Sharing the kinetic energy among the terms of the potential −4/r^(3/2) + r⁶ in two dimensions

In the continuum in two dimensions, H = −∇² + V(r) (ħ = 1, mass ½), with V(r) = −4/r^(3/2) + r⁶. Bound the lowest level E for |m| = 1, |m| = 2 and |m| = 4 by splitting H into two one-term problems. Errors, in brackets, are relative to the kinetic energy.

Bounds are rounded outwards (lower ones down, upper ones up), and the scaled levels ε are rounded down. Errors come from the printed numbers.

Give each term a share x of T = −∇². The lowest level of a sum is at least the sum of the lowest levels, which by scaling are 256ε/x³ for −4/r^(3/2) and x^(3/4) ε for r⁶. Each ε is the level for coefficients of unit size. It depends on λ, where the centrifugal term is (λ² − ¼)/r². Validated node counts bound ε from below. The best shares make ⟨T⟩ equal in the pieces' own ground states. Next, λ²/r² can have its own shares y, so that a piece's kinetic part is proportional to x(−d²/dr² − 1/(4r²)) + yλ²/r², and its own λ is λ√(y/x). The best y make the pieces agree on ⟨1/r²⟩ too. Moments are uncertified, as is a piece's slack, which is its energy in the true state minus its lowest level. Errors are measured from the middle of the true level's interval.

For |m| = 1, λ = 1, and the true level has −4.155 < E < −4.154, ⟨T⟩ ≈ 16.2 and ⟨1/r²⟩ ≈ 11.8. With ε = −0.0178006 and 6.29849, equal shares give −36.46 + 3.75, or E ≥ −32.8 (177%), and ⟨T⟩ ≈ 219 and 5.62. Shares 0.9882 and 0.0118 give −4.722 + 0.226, or E ≥ −4.50 (2.1%), with ⟨T⟩ ≈ 14.3 and 14.3, and ⟨1/r²⟩ ≈ 10.7 and 6.27. With both kinds of share:
term | x | y | own λ | ε | level | ⟨1/r²⟩ | share of slack
−4/r^(3/2) | 0.912 | 0.99294 | 1.0434 | −0.0146951 | −4.959 | 11.3 | 39%
r⁶ | 0.088 | 0.00706 | 0.28324 | 3.55895 | 0.575 | 11.3 | 61%
This sums to E ≥ −4.39 (1.5%), so y removes 32% of the error. The radial function r exp(−½r/b) has ⟨H⟩ ≈ 0.25/b² − 0.886227/b^(3/2) + 60480b⁶. At b = 0.127 that is 15.500 − 19.581 + 0.254, so E ≤ −3.82 (2.1%). The radial function r exp(−½(r/b)^0.88) has ⟨H⟩ ≈ 0.133393/b² − 0.560244/b^(3/2) + 692936b⁶. At b = 0.0889 that is 16.878 − 21.136 + 0.342, so E ≤ −3.91 (1.5%).

For |m| = 2, λ = 2, and the true level has 5.9083 < E < 5.9084, ⟨T⟩ ≈ 9.58 and ⟨1/r²⟩ ≈ 1.65. With ε = −0.000628446 and 10.8219, equal shares give −1.287 + 6.435, or E ≥ 5.14 (8.0%), and ⟨T⟩ ≈ 7.72 and 9.65. Shares 0.474 and 0.526 give −1.511 + 6.684, or E ≥ 5.17 (7.7%), with ⟨T⟩ ≈ 9.56 and 9.53, and ⟨1/r²⟩ ≈ 2.04 and 1.44. With both kinds of share:
term | x | y | own λ | ε | level | ⟨1/r²⟩
−4/r^(3/2) | 0.093 | 0.586 | 5.0204 | −0.00000438978 | −1.3971 | 1.67
r⁶ | 0.907 | 0.414 | 1.3512 | 7.80017 | 7.2495 | 1.67
This sums to E ≥ 5.852 (0.59%), so y removes 92% of the error. The radial function r² exp(−½(r/b)^2.1) has ⟨H⟩ ≈ 3.3387/b² − 2.42943/b^(3/2) + 42.1879b⁶. At b = 0.593 that is 9.494 − 5.320 + 1.834, so E ≤ 6.01 (1.1%).

For |m| = 4, λ = 4, and the true level has 18.60899 < E < 18.60900, ⟨T⟩ ≈ 17.1 and ⟨1/r²⟩ ≈ 0.819. With ε = −0.0000155487 and 21.9019, equal shares give −0.03 + 13.02, or E ≥ 12.9 (33%), and ⟨T⟩ ≈ 0.191 and 19.5. Shares 0.162 and 0.838 give −0.936 + 19.183, or E ≥ 18.24 (2.2%), with ⟨T⟩ ≈ 17.3 and 17.2, and ⟨1/r²⟩ ≈ 0.997 and 0.802. With both kinds of share:
term | x | y | own λ | ε | level | ⟨1/r²⟩
−4/r^(3/2) | 0.016 | 0.189 | 13.748 | −0.0000000134194 | −0.83871 | 0.811
r⁶ | 0.984 | 0.811 | 3.6314 | 19.6768 | 19.44020 | 0.820
This sums to E ≥ 18.6014 (0.044%), so y removes 98% of the error. The radial function r⁴ exp(−½(r/b)^2.6) has ⟨H⟩ ≈ 9.18314/b² − 2.09552/b^(3/2) + 31.506b⁶. At b = 0.733 that is 17.0916 − 3.3391 + 4.8867, so E ≤ 18.640 (0.18%).